First hole band in a continuum model of WSe₂/WS₂ at 3°

Take a moiré period of 5.0 nm and a mass of 0.43 mₑ, rounded so that a wave p = (h, j), in reciprocal vectors 60° apart, costs 187|p|² = 187(h² + hj + j²) meV. Summing over g = (1, 0), (−1, 1), (0, −1), and with illustrative couplings, one valley's holes see −30 Σ cos(g·r + 140°). K is (1/3, 1/3). With bands E₁(k) ≤ E₂(k) ≤ …, bound the first one's width W and the gap Δ = min E₂ − max E₁.

Bounds not marked as approximate are rounded outwards (lower ones down, upper ones up), scaled squared distances up and margins down. Percentages and bounds on W and Δ come from the printed numbers.

The potential is at least −84.6, so H ≥ 187|p|² − 84.6. Using that on the waves beyond a cutoff, in the Schur complement, gives a lower matrix to set against Ritz's. At Γ and ±K, combine each wave with its turns by 120°, which takes (1, 0) to (−1, 1), and by 240°, weighted by 1, ωᵐ and ω²ᵐ, with ω = exp(2πi/3). H conserves this rotation index m, and the waves with |p|² ≤ 1/3 give these small matrices:

k | m | diagonal entry | lowest level ≤ | with more waves
Γ | 0 | 0 | 0 | [−7.8, −7.7]
Γ | 1 | – | – | [170.0, 170.1]
Γ | 2 | – | – | [170.0, 170.1]
K | 0 | 187/3 − 30 cos 140° ≈ 85.31 | 85.4 | [80.8, 80.9]
K | 1 | 187/3 − 30 cos 260° ≈ 67.54 | 67.6 | [66.0, 66.1]
K | 2 | 187/3 − 30 cos 20° ≈ 34.14 | 34.2 | [29.1, 29.2]

Time reversal gives −K the levels of K, with m = 1 and 2 exchanged. In the whole zone |k| ≤ 1/√3, and one lower matrix serves for all levels below 162 if the omitted waves lie higher:

waves | omitted waves at least | upper − lower for E₁ and E₂ at the corners
13 | 187(√4 − 1/√3)² − 84.6 ≈ 294 | up to about 2.1
19 | 187(√7 − 1/√3)² − 84.6 ≈ 715 | up to about 0.011

The symmetry k → −k, the rotations and a mirror with complex conjugation leave 1/12 of the zone, a triangle with corners Γ = (0, 0), M = (1/2, 0) and K = (1/3, 1/3). Cut it into cells, and let μ ≤ E₁ be the lower matrix's least eigenvalue. For any point c, μ − 187|k − c|² is concave in k, so its least value at the corners bounds the whole cell. With rounded entries, four triangles give E₁ ≥ −8.2:

corners | μ there | c | 187 × squared distance to c | least difference
Γ, (1/4, 0), (1/12, 1/12) | −7.8, 2.6, −4.3 | (0.01, 0) | 0.1, 10.8, 3.5 | −8.2
(1/12, 1/12), (1/4, 0), (1/6, 1/6) | −4.3, 2.6, 6.0 | (1/12, 1/12) | 0, 3.9, 3.9 | −4.3
(1/6, 1/6), M, K | 6.0, 22.8, 29.1 | (1/6, 1/6) | 0, 15.6, 15.6 | 6.0
(1/4, 0), M, (1/6, 1/6) | 2.6, 22.8, 6.0 | (0.24, 0.01) | 0.1, 12.2, 3.5 | 2.5

From above, freeze each cell's lowest state at its centre. Its energy is convex in k, so the corners prove E₁ ≤ 36.9:

corners | frozen state's energy there
Γ, M, (1/6, 1/6) | −5.7, 34.6, 6.3
(1/6, 1/6), (1/3, 1/12), (1/4, 1/4) | 6.8, 15.6, 21.7
(1/4, 1/4), (1/3, 1/12), K | 21.3, 17.7, 36.9
(1/3, 1/12), M, K | 19.2, 25.2, 36.3

E₂ is bounded from below like E₁, after adding to the lower matrix a large multiple of the projector on the centre's lowest state, which has rank one. Conversely, E₁ ≤ −7.732 at Γ, E₁ ≥ 29.136 at K and E₂ ≤ 57.490 at M, so Δ ≤ 28.354 and W ≥ 36.868. The slack is the distance to that, as a share of it. Now bisect the worst cell repeatedly, each half keeping its parent's bound if that is better. Here the corner values and distances aren't rounded.

triangles, at most | min E₁ ≥ | max E₁ ≤ | min E₂ ≥ | W ≤ | slack | time
4 | −7.8 | 36.9 | 50.6 | 44.7 | 21% | 56 ms
16 | −7.77 | 29.75 | 57.37 | 37.52 | 1.8% | 0.2 s
64 | −7.769 | 29.144 | 57.484 | 36.913 | 0.12% | 0.7 s

So 36.868 ≤ W ≤ 36.913 and 28.340 ≤ Δ ≤ 28.354 meV. The band is isolated, with Δ/W ≥ 0.76, and has m = 0, 2 and 1 at Γ, K and −K.

As the amplitude varies from its 30 meV, these are the lowest state's m and the least margin by which it lies below the next:

amplitude | Γ | K | −K
2 | 0, by 185 | 2, by 2.2 | 1, by 2.2
6 | 0, by 181 | 2, by 6.8 | 1, by 6.8
20 | 0, by 172 | 2, by 23 | 1, by 23
60 | 0, by 176 | 2, by 78 | 1, by 78